Stark shift of 3-cyanotoluene at 8 kV/cm

Treat 3-cyanotoluene (SMILES Cc1cccc(C#N)c1) as a rigid rotor with principal axes a, b and c, ignoring nuclear spin. Its calculated dipole (B3LYP/def2-SVPD) is 4.93 D along the a axis and 1.1 D along the b axis. With no angular momentum about the field, a state is a function of the field's direction n = (x, y, z) in the frame (a, b, c). In GHz, with its rounded rotational constants, a coupling of 0.5034 per D·kV/cm and L = −i n×∇ on the unit sphere,

H = 3.28 L_x² + 1.19 L_y² + 0.878 L_z² − 19.9x − 4.4y.

Bound its lowest eigenvalue E, and how well 8 kV/cm orients the dipole. All claims are about this model, not about experiment.

Bounds, including derived ones and any figure marked "at least", are rounded outwards (lower ones down, upper ones up), and the field term's minimum is rounded down. Gaps and percentages come from the printed bounds.

The field term alone gives E ≥ −20.3807. To use the kinetic energy, take Barta's bound E ≥ min Hψ/ψ with ψ = exp(k·n). The linear part of this local energy is (2.068k_x − 19.9)x + (4.158k_y − 4.4)y, when k_z = 0, and the rest is −3.28(n×k)_x² − 1.19(n×k)_y² − 0.878(n×k)_z². Cancelling the linear part, with k ≈ (9.62, 1.06, 0), proves E ≥ −113.9, worse than before. The better choice k = (2.6, 0.44, 0) has

Hψ/ψ ≈ −14.5232x − 2.5705y − 0.17x² + 2.0089xy − 5.9353y² − 8.6794z².

Add 8.68(x² + y² + z² − 1), which is zero, and complete the squares:

8.51(x + 0.118y − 0.8533)² + 2.626(y − 0.163)² + 0.000592z² − 14.9461.

Done in exact fractions, this gives E ≥ −14.947.

From above, k = (3.05, 0.5, 0) has |⟨n⟩| = coth 2|k| − 1/(2|k|) = 0.8382335, with |k| = 3.090712, and energy (0.8382335/3.090712)(1.034·3.05² + 2.079·0.5² − 19.9·3.05 − 4.4·0.5). Hence E ≤ −14.308.

For a convergent ladder, keep the spherical harmonics up to J, and within the rest replace the field term by its minimum, about −20.3807. That lowers H and leaves only shell J + 1 coupled; higher shells lie above 0.878(J + 2)(J + 3) − 20.3807. At J = 0 the coupled levels solve E = −19.9²/[3(−18.31 − E)] − 4.4²/[3(−16.22 − E)], the rest of shell 1 lies at −15.91, and the bound is the least of all these.

J | lower | Ritz (upper) | gap/|E| | time
0 | −25 | 0 | 174% | 5 ms
1 | −21 | −10 | 77% | 5 ms
2 | −16.6 | −13.5 | 22% | 5 ms
3 | −14.50 | −14.22 | 2.0% | 9 ms
4 | −14.336 | −14.320 | 0.11% | 8 ms
5 | −14.32855 | −14.32800 | 0.0038% | 9 ms
6 | −14.328356 | −14.328342 | 9.8×10⁻⁵% | 10 ms
7 | −14.328352 | −14.328351 | 7.0×10⁻⁶% | 10 ms

So the exponentials miss E by 4.3% from below and 0.14% from above, and the ladder passes them at J = 3 and J = 4. Second-order perturbation theory, −(19.9²/2.068 + 4.4²/4.158)/3 = −65.4, is too low by at least 51. Harmonic libration about the field, with quanta 5.982 and 7.244, gives half their sum less 20.3807, or −13.77, too high by at least 0.55. Taken alone, the dipole along a gives [−14.020, −14.019] and the dipole along b gives [−1.2887, −1.2886]; their sum is too low by at least 0.97.

E is concave in the field, and its slope against the relative field is −√(19.9² + 4.4²)⟨cos⟩, for the angle between dipole and field. At 7.92 and 8.08 kV/cm it is at least −14.15777 and −14.49911, against at most −14.32835 midway. So (−14.15777 + 14.32835)/0.01 ≤ √(19.9² + 4.4²)⟨cos⟩ ≤ (−14.32835 + 14.49911)/0.01, and for 3-cyanotoluene ⟨cos⟩ lies in [0.83697, 0.83786]. The last Ritz state has ⟨n⟩ = (0.827, 0.14, 0), uncertified, for a dipole along (0.976, 0.216, 0). The next eigenvalue of this H, 2.068 above E without a field, lies in [−6.266199, −6.266192] by the last row's matrices, which is 8.06215 to 8.06216 above it.

Gaps and ratios use the printed bounds unless stated. Intermediate decimals and uncertified values are each rounded from full precision. The comparisons with E use the table's best bounds, which are tighter than the worked exponentials'.